The scattering length of the ion-sphere potential in the s wave, bounded by its Born series

In the continuum in three dimensions, H = −∇² + g v(r) (ħ = 1, mass ½), with v(r) = 1/r − 3/2 + r²/2 for r < 1 and v = 0 beyond. At zero energy and ℓ = 0 the radial function R approaches 1 − a/r. How tightly do N Born terms confine a at g = −2.5 and g = 12, and what changes with ℓ = 1?

Bounds are rounded outwards (lower ones down, upper ones up), as is the limit on the eigenvalues x, but coefficients in formulas go to the nearest. Percentages, except shares of μ, come from the printed numbers.

Expand R = Σ(−g)ⁿfₙ from the free solution f₀ = 1. Later orders are bounded and solve −fₙ₊₁″ − 2fₙ₊₁′/r = v fₙ with fₙ₊₁′(1) = −fₙ₊₁(1). Then a = m₀g − m₁g² + m₂g³ − …, with mₙ = fₙ₊₁(1).

v f₀ = 1/r − 3/2 + r²/2
f₁ = 3/8 − r/2 + r²/4 − r⁴/40
m₀ = 1/10 = 0.1
v f₁ = 3/(8r) − 17/16 + r − 3r²/16 − 11r³/40 + 13r⁴/80 − r⁶/80
f₂ = 967/9600 − 3r/16 + 17r²/96 − r³/12 + 3r⁴/320 + 11r⁵/1200 − 13r⁶/3360 + r⁸/5760
m₁ = 11/504 ≈ 0.02182540
v f₂ = 967/(9600r) − 2167/6400 + 11r/24 − 1911r²/6400 + 13r³/320 + 803r⁴/9600 − 83r⁵/1400 + 47r⁶/4480 + 137r⁷/28800 − 59r⁸/26880 + r¹⁰/11520
f₃ = 503681/20321280 − 967r/19200 + 2167r²/38400 − 11r³/288 + 1911r⁴/128000 − 13r⁵/9600 − 803r⁶/403200 + 83r⁷/78400 − 47r⁸/322560 − 137r⁹/2592000 + 59r¹⁰/2956800 − r¹²/1797120
m₂ = 369197/72072000 ≈ 0.005122613
m₃ ≈ 0.001218163, m₄ ≈ 0.0002904769, m₅ ≈ 0.00006930773, m₆ ≈ 0.00001653909

These are moments of a positive measure μ on the eigenvalues x of the Birman–Schwinger kernel K = √v (−∇²)⁻¹ √v, and a = ∫ g dμ/(1 + gx). Here Tr K = 3/8 = 0.375 and Tr K² = 73/1200 ≈ 0.060833, which exceeds each x², so 0 < x < 1/4. For g > −4, Jensen's inequality for dμ shows that (g/10)/(1 + 55g/252) is below a for repulsion and above it for attraction. For x dμ it gives a ≤ g/10 − (11g²/504)/(1 + 0.234709g). For (1 − 4x)dμ, whose mean is (m₁ − 4m₂)/(m₀ − 4m₁) = 24053/228800, it gives a ≥ (45760g/2088261)/(1 + 24053g/228800) + 0.0780870g/(1 + g/4). With m₀m₂ − m₁² ≈ 0.000035913, m₀m₃ − m₁m₂ ≈ 0.000010013 and m₁m₃ − m₂² ≈ 3.4573×10⁻⁷, the two-point Gauss rule sharpens the first formula to (g/10 + 0.00605624g²)/(1 + 0.278816g + 0.00962664g²). Decimals are shown rounded, while these formulas, the Born sums and the bounds use unrounded ones. The tables use such rules for N moments, fixing nodes at the ends of the range as needed (Radau, Lobatto), and gaps are relative to a as found by direct integration.

At g = −2.5 the sector has no bound state, since 2.5 < 4:
N | Born sum | lower | upper | gap
1 | −0.2500 | −0.667 | −0.250 | 71%
2 | −0.3864 | −0.614 | −0.550 | 11%
3 | −0.4664 | −0.595 | −0.5801 | 2.5%
4 | −0.5140 | −0.5877 | −0.58422 | 0.60%
5 | −0.5424 | −0.58452 | −0.5843405 | 0.031%
6 | −0.5593 | −0.5843541 | −0.584345841 | 0.0014%
Direct integration (uncertified) gives −0.584345925, so the four-term sum misses by 12% and the Gauss rule by 0.022%.

At g = 12 the series diverges, its radius being below m₀/m₁ ≈ 4.582:
N | Born sum | lower | upper | gap
1 | 1.200 | 0.300 | 1.200 | 248%
2 | −1.943 | 0.331 | 0.415 | 23%
3 | 6.909 | 0.350 | 0.377 | 7.5%
4 | −18.35 | 0.36149 | 0.3699 | 2.3%
5 | 53.93 | 0.36177 | 0.36253 | 0.21%
6 | −153.0 | 0.3623573 | 0.36248 | 0.034%
7 | 439.6 | 0.3623598 | 0.36236674 | 0.0019%
Direct integration (uncertified) gives 0.36236586, so the upper bound has 90% of the slack at N = 4. The hard sphere's a ≤ 1 beats the upper bound up to N = 1.

With ℓ = 1, R approaches r − a/r², R/r = Σ(−g)ⁿfₙ, f₀ = 1 and −fₙ₊₁″ − 4fₙ₊₁′/r = v fₙ with fₙ₊₁′(1) = −3fₙ₊₁(1):
v f₀ = 1/r − 3/2 + r²/2
f₁ = 1/8 − r/4 + 3r²/20 − r⁴/56
m₀ = 1/140 ≈ 0.007142857
v f₁ = 1/(8r) − 7/16 + 21r/40 − 13r²/80 − r³/7 + 57r⁴/560 − r⁶/112
f₂ = 25/2688 − r/32 + 7r²/160 − 7r³/240 + 13r⁴/2240 + r⁵/280 − 19r⁶/10080 + r⁸/9856
m₁ = 5/22176 ≈ 0.0002254690
v f₂ = 25/(2688r) − 81/1792 + 29r/320 − 2423r²/26880 + 19r³/560 + 15r⁴/896 − 11r⁵/504 + 11r⁶/1920 + 93r⁷/49280 − 971r⁸/887040 + r¹⁰/19712
f₃ = 7597/13798400 − 25r/10752 + 81r²/17920 − 29r³/5760 + 2423r⁴/752640 − 19r⁵/22400 − 5r⁶/16128 + 11r⁷/35280 − r⁸/15360 − 31r⁹/1774080 + 971r¹⁰/115315200 − r¹²/3548160
m₂ = 373/40360320 ≈ 9.241750×10⁻⁶
m₃ ≈ 4.116985×10⁻⁷
Now Tr K = 1/8 = 0.125 and Tr K² = 1/336 ≈ 0.0029762, so 0 < x < 1/18.3. For g > −18.3, 0.00458332g/(1 + 22741g/1217580) + 0.00255953g/(1 + 10g/183) ≤ a ≤ g/140 − (5g²/22176)/(1 + 373g/9100). At g = −2.5 that is −0.0194309 ≤ a ≤ −0.0194272, around the integrated −0.019428901, a gap of 0.019% instead of 2.5%. The Gauss rule (g/140 + 0.000177876g²)/(1 + 0.0564682g + 0.000488612g²) gives a ≤ −0.019428873. Numerically, the largest x is 1/21.24 instead of 1/4.190, and its share of μ 53% instead of 90%.